The ground-state spin of V₁₂Cr as a 13-site fragment of the face-centred cubic lattice

Sites 1…7, 9…13 are V⁴⁺ (s = 1/2); site 8 is Cr³⁺ (s = 3/2). H = Σ J Sᵢ·Sⱼ over 21 bonds (model values, cm⁻¹):
J = 40 on 1–3, 1–4, 2–5, 2–6, 3–7, 4–6, 4–7, 5–9, 6–9, 7–12, 9–13, 10–11, 10–12, 11–13, 12–13
J = 30 on 4–8, 6–8, 7–8, 8–9, 8–12, 8–13
Without diagonalizing, which total spin from 1/2 to 15/2 has the least energy E(S)? M is the total Sᶻ.

Bounds are rounded outwards (lower ones down, upper ones up) unless marked “about”. Differences and the percentage come from the printed bounds.

Lieb–Mattis fails on the loop 4–6–8–4, with its 3 antiferromagnetic bonds. A best collinear state turns 2, 3, 4, 9, 11, 12 down and frustrates 6–8, 7–8, 8–13, for an energy −285 + 2×67.5 = −150 and |M| = 3/2.

S(A) sums the spins on the sites A, and a ⊗ b → c gives the sizes of two spins and of their sum. In a coupled state Sᵢ acts as gᵢS(A) (projection theorem), with g = 1 at first. Joining A to B adds the energy K times the product S(A)·S(B), where K = Σ J gᵢgⱼ over the bonds between them:
  Align S(1,7) to 1: g = 1/2.
  Align S(2,9) to 1: g = 1/2.
  Align S(4,12) to 1: g = 1/2.
  Align S(6,13) to 1: g = 1/2.
  S₁₀ with S₁₁, 1/2 ⊗ 1/2 → 0: product (0 − 0.75 − 0.75)/2 = −0.75, K = 40, energy −30.
  S(1,7) with S₃, 1 ⊗ 1/2 → 1/2: product (0.75 − 2 − 0.75)/2 = −1, K = 2×40×(1/2) = 40, energy −40; g scales by (2 − 1)/0.75 = 4/3 and −1/3.
  S(2,9) with S₅, 1 ⊗ 1/2 → 1/2: product (0.75 − 2 − 0.75)/2 = −1, K = 2×40×(1/2) = 40, energy −40; g scales by (2 − 1)/0.75 = 4/3 and −1/3.
  S(2,5,9) with S(6,13), 1/2 ⊗ 1 → 1/2: product (0.75 − 0.75 − 2)/2 = −1, K = 3×40×(1/2)×(2/3) = 40, energy −40; g scales by (0.75 − 1)/0.75 = −1/3 and 4/3.
  S(1,3,7) with S(4,12), 1/2 ⊗ 1 → 1/2: product (0.75 − 0.75 − 2)/2 = −1, K = 3×40×(1/2)×(2/3) = 40, energy −40; g scales by (0.75 − 1)/0.75 = −1/3 and 4/3.
  S(1,3,4,7,12) with S₈, 1/2 ⊗ 3/2 → 1: product (2 − 0.75 − 3.75)/2 = −1.25, K = 2×30×(2/3) + 30×(−2/9) = 100/3, energy −125/3; g scales by (0.75 − 1.25)/2 = −1/4 and 5/4.
  S(1,3,4,7,8,12) with S(2,5,6,9,13), 1 ⊗ 1/2 → 1/2: product (0.75 − 2 − 0.75)/2 = −1, K = 2×40×(−1/6)×(2/3) + 2×30×(2/3)×(5/4) + 30×(−2/9)×(5/4) = 295/9, energy −295/9.
So min E ≤ −30 − 4×40 − 125/3 − 295/9 = −2380/9, with S = 1/2 carried by S(1…9,12,13). A matrix-product state certifies E(1/2) ≤ −292.72. Any sector with a lower bound above that is out.

Split H − 135M into solvable pieces, whose minima add up to a lower bound. M′ is a piece's own M:
  10 S₄·S₆ − 10M′ is least at 1/2 ⊗ 1/2 → 0: 10×(−0.75) − 10×0 = −7.5; likewise S₇·S₁₂ and S₉·S₁₃
  15 S(4,6,8)² − 45M′ is least at spin 1/2: 15×0.75 − 45×(1/2) = −11.25; likewise S(7,8,12)² and S(8,9,13)²
  40 S(1,7)·S(3,4) − 80M′ is least at 1 ⊗ 1 → 1: 40×(−1) − 80×1 = −120; likewise S(2,9)·S(5,6) and S(10,13)·S(11,12)
Bonds in several pieces get their full J: 30 + 10 = 40 on 4–6 (and bonds equivalent by symmetry). The pieces' fields total 80 on 1, 2, 3, 5, 10, 11; 80 + 45 + 10 = 135 on 4, 6, 7, 9, 12, 13; 3×45 = 135 on 8. The field missing on single spins costs at most 6×55×(1/2) = 165. Subtract the squares' s(s+1) terms, 236.25. The sum is −3×7.5 − 3×11.25 − 3×120 − 165 − 236.25 = −817.5, so at M = S, E(S) ≥ −817.5 + 135S. That reaches −292.72 at S ≈ 3.89, and excludes S ≥ 9/2.

A moment bound minimizes ⟨H⟩ requiring only ⟨O†O⟩ ≥ 0 for spin polynomials O of a given degree (at degree 3, scalars and vectors on connected sites), and that S² acts as S(S+1) in the moments used. Optimality adds two facts about a sector's lowest state: ⟨[H, Sᵢ·Sⱼ×Sₖ]⟩ = 0, and ⟨[O, [H, O]]⟩ ≥ 0 for O = Σ c Sᵢ·Sⱼ. Certified bounds on E(S) (costs are for S = 1/2), with a dash where one wasn't run:
S | multiplets | degree 1 (16 moments, <0.1 s) ≥ | degree 2 (410, 0.4 s) ≥ | + optimality (410, 0.9 s) ≥ | + degree 3 (1320, 3 s) ≥ | trial ≤
1/2 | 572 | −503.76 | −300.51 | −298.31 | −293.58 | −292.72
3/2 | 858 | −492.19 | −287.02 | −284.32 | −279.50 | −278.34
5/2 | 780 | −463.92 | −248.69 | – | – | –
7/2 | 494 | −418.84 | −190.19 | – | – | –
The spins not listed are already excluded.

Degree 1 removes none; degree 2 removes S = 3/2, 5/2 and 7/2. E(1/2) is enclosed to 0.86 cm⁻¹ (0.29% of 292.72). So the ground state has S = 1/2, and not the collinear 3/2. The lowest level of another spin lies between −279.5 + 292.72 = 13.22 and −278.34 + 293.58 = 15.24 cm⁻¹ higher. In H − hM, no higher spin crosses before h = 13.22 cm⁻¹, about 14 T at g = 2 (0.9337 cm⁻¹ per tesla).

Uncertified, symmetrized ⟨Sᵢ·Sⱼ⟩ at S = 1/2 in the last relaxation (trial state in brackets), for one bond of each symmetry class: −0.55 (−0.55) on 1–3, −0.36 (−0.36) on 1–4, −0.22 (−0.23) on 4–6, −0.23 (−0.23) on 4–7, −0.49 (−0.49) on 4–8.